Weighted clusters for the SU(4) Heisenberg model on the maple-leaf lattice, J = (1, 1, 1)

SU(4) spins, each with four colours, sit on the infinite maple-leaf lattice (3⁴.6). Its 2D cell has six sites (A1 to A6), and A4(0,−1) is A4 shifted by (0,−1) cells. Each cell's 15 bonds form three symmetry classes:
class 1, J₁ = 1: A1–A2, A1–A5, A2–A5, A3–A4, A3–A6, A4–A6 (making triangles)
class 2, J₂ = 1: A1–A4(0,−1), A2–A6, A3–A5(−1,0) (making dimers)
class 3, J₃ = 1: A1–A3(1,0), A1–A6(0,−1), A2–A3, A2–A4(0,−1), A4–A5(−1,0), A5–A6 (making hexagons)
H = Σ J Pᵢⱼ counts each bond once. Pᵢⱼ swaps two sites' colours. Bound the ground-state energy per site, e.

Bounds are rounded outwards (lower ones down, upper ones up). Unless stated otherwise, gaps and percentages come from the printed numbers.

Let p₁, p₂, p₃ be the means of ⟨P⟩ over each class. Then e = p₁ + 0.5 p₂ + p₃. The contents of Young diagrams with at most four rows show 2p₁ + p₂ + 2p₃ ≥ −3 on a five-arm star (A1, A2, A5, A3(1,0), A4(0,−1), A6(0,−1)). Multiplying by 0.5 gives e ≥ −1.5000.

Any state bounds e from above. These repeat a unit along the given cell vectors, perhaps with commuting or disjoint gates on top, so that interval arithmetic can evaluate them on the infinite lattice.
optimized unit | repeated by | e ≤
twelve unentangled spins | (1,2) (1,0) | 10⁻⁶
three 8-site clusters | (2,0) (0,2) | −0.9923
three 8-site clusters joined by ten 2-site gates | (2,0) (0,2) | −0.9923

For Anderson's cluster bound, spread one cell's total couplings, 6 for p₁, 3 for p₂ and 6 for p₃, over the matching terms in a cluster, to make an operator W. Averaged over its symmetry copies, ⟨W⟩ = 6e in the ground state, so e ≥ λ/6 for its lowest eigenvalue λ. The weights can be tuned, and other terms added with weights that cancel over equivalent places, since neither changes that average. These are five of 38 clusters tried with tuned weights, each the best trade-off of bound and simplicity in its size range, except IV, picked as a weaker contrast:
I, A1 with four of its five neighbours: A1, A3(1,0), A5, A2, A4(0,−1)
II, A1 with its five neighbours and one further site: A1, A3(1,0), A5, A2, A4(0,−1), A6(0,−1), A6
III, A1 with its five neighbours and two further sites: A1, A3(1,0), A5, A2, A4(0,−1), A6(0,−1), A4(1,0), A6
IV, a class-3 hexagon with two of its twelve neighbours: A1, A3(1,0), A2(1,0), A4(1,−1), A5(0,−1), A6(0,−1), A5, A3(1,−1)
V, A1 with its five neighbours and four further sites: A1, A3(1,0), A5, A2, A4(0,−1), A6(0,−1), A4(1,0), A6(1,0), A2(1,0), A6

The table has certified lower bounds on e, with the number of free weights in brackets. The gap is from a row's best bound to the best trial state's energy, relative to 1.6173, that state's depth below the infinite-temperature energy 0.625.
cluster | sites | bonds by class | equal weights | tuned weights | added pair terms | added three-site terms | gap | seconds
I | 5 | 3+2+2 | −1.9524 | −1.8334 (4) | −1.8334 (5) | −1.8334 (8) | 52% | 0.3
II | 7 | 4+3+4 | −1.5980 | −1.4707 (8) | −1.4669 (12) | −1.4601 (26) | 29% | 1
III | 8 | 5+3+5 | −1.7042 | −1.4454 (10) | −1.4229 (18) | −1.4022 (47) | 25% | 3
IV | 8 | 2+2+6 | −2.2267 | −2.1862 (2) | −2.1362 (6) | −2.1361 (12) | 71% | 1
V | 10 | 7+4+6 | −1.6388 | −1.3839 (14) | −1.3570 (28) | not run | 23% | 13
On V, tuned weights close 39% of the gap from −1.6388 and added pair terms 4.2%. The 7 sites of II beat the 8 of IV by 0.676.

Number the sites of V from 1 to 10. Each row's terms share its weight evenly.
for | terms | equal weight | mean in a ground state of that W | tuned weight
p₁ | 1–3 | 6/7 | −0.164 | 2.25
p₁ | 1–4 | 6/7 | −0.720 | 0.89
p₁ | 2–7 | 6/7 | −0.910 | 0.57
p₁ | 2–8 | 6/7 | −0.934 | 0.98
p₁ | 3–4 | 6/7 | −0.608 | 1.31
p₁ | 5–6 | 6/7 | −0.956 | −0.05
p₁ | 7–8 | 6/7 | −0.853 | 0.05
p₂ | 1–5 | 0.75 | −0.890 | 0.95
p₂ | 2–3 | 0.75 | −0.041 | 1.8
p₂ | 4–10 | 0.75 | −0.581 | 0.36
p₂ | 8–9 | 0.75 | −0.979 | −0.11
p₃ | 1–2 | 1 | −0.059 | 1.82
p₃ | 1–6 | 1 | −0.808 | 1.09
p₃ | 2–9 | 1 | −0.877 | 0.76
p₃ | 3–7 | 1 | −0.362 | 1.13
p₃ | 3–10 | 1 | −0.870 | 0.89
p₃ | 4–5 | 1 | −0.578 | 0.31
Equal weights let p₃ be −0.877 on 2–9 but −0.059 on the equivalent 1–2. Tuning gives these two terms the weights 0.76 and 1.8, and both means become −0.465 in a mixture of the tuned W's lowest states. For the Young diagrams [4,2,2,2], [3,3,2,2], [4,3,2,1], [5,2,2,1], [3,3,3,1], W's lowest levels are −8.3057, −8.3032, −8.1798, −8.1462, −8.1371, and no other sector goes below the least of them. With these rounded weights, interval Cholesky factorization proves W ≥ −8.3058, so e ≥ −1.3843. The table's −1.3839 comes from a separate certificate, with the weights tuned to seven decimals.

That optimum still tells apart operators that the lattice makes equivalent. Added terms equalize the sets (a), (b) and (c) in turn, each the best of up to four tried, using seven of the 14 further free weights.
set | added terms | mean just before its turn | weight
(a) | P on 1–10 | 0.199 | −0.04
(a) | P on 2–4 | 0.344 | 0.2
(a) | P on 3–5 | 0.228 | 0.02
(a) | P on 3–8 | 0.213 | 0.01
(a) | P on 7–9 | −0.241 | −0.19
(b) | P on 1–7 | 0.370 | 0.17
(b) | P on 4–6 | −0.049 | −0.17
(c) | P on 1–9 | 0.218 | 0.11
(c) | P on 2–6 | 0.188 | 0.05
(c) | P on 7–10 | −0.116 | −0.16
The 17 earlier weights are now 1.98, 1.14, 0.7, 1.07, 1.11, −0.02, 0.02, 1.04, 1.61, 0.4, −0.05, 1.78, 1.13, 0.72, 1.05, 1.08, 0.24. With this rounding, W ≥ −8.1582, so e ≥ −1.3597, a gain of 0.0246. With unrounded weights, the three steps bring 50%, 32% and 18% of the gain. The table's −1.3570 comes from a separate certificate, with all 28 free weights tuned to seven decimals.

The best lower bound is the table's entry for V with added pair terms, whose certificate isn't printed. So −1.3570 ≤ e ≤ −0.9923, which is 0.9923 to 1.3570 below the unentangled state's 0.
uncertified mean | optimum of cluster V | best trial state | difference × coefficient in e
p₁ | −0.6635 | −0.6328 | 0.0307
p₂ | −0.5500 | −0.4461 | 0.0520
p₃ | −0.4184 | −0.1365 | 0.2819
The last column adds up to 0.3646, which differs from cluster V's gap of 0.3647 owing to rounding.

Retuning cluster III, without added terms, at other values of J₂ gives these bounds, beside its uncertified means:
J₂ | e ≥ | p₁ | p₂ | p₃
0.25 | −1.2599 | −0.65 | −0.34 | −0.56
0.5 | −1.3125 | −0.58 | −0.47 | −0.62
0.75 | −1.3760 | −0.54 | −0.53 | −0.63
1.25 | −1.5191 | −0.52 | −0.61 | −0.62
1.5 | −1.5971 | −0.50 | −0.64 | −0.62
2 | −1.7653 | −0.47 | −0.70 | −0.59
Used as a trial state at another J₂, the original ground state has energy e + (0.5 p₂)(J₂ − 1), which can't be below that row's bound. Since e ≤ −0.9923, J₂ = 0.25 gives p₂ ≤ (−1.2599 + 0.9923)/(−0.375) ≤ 0.714.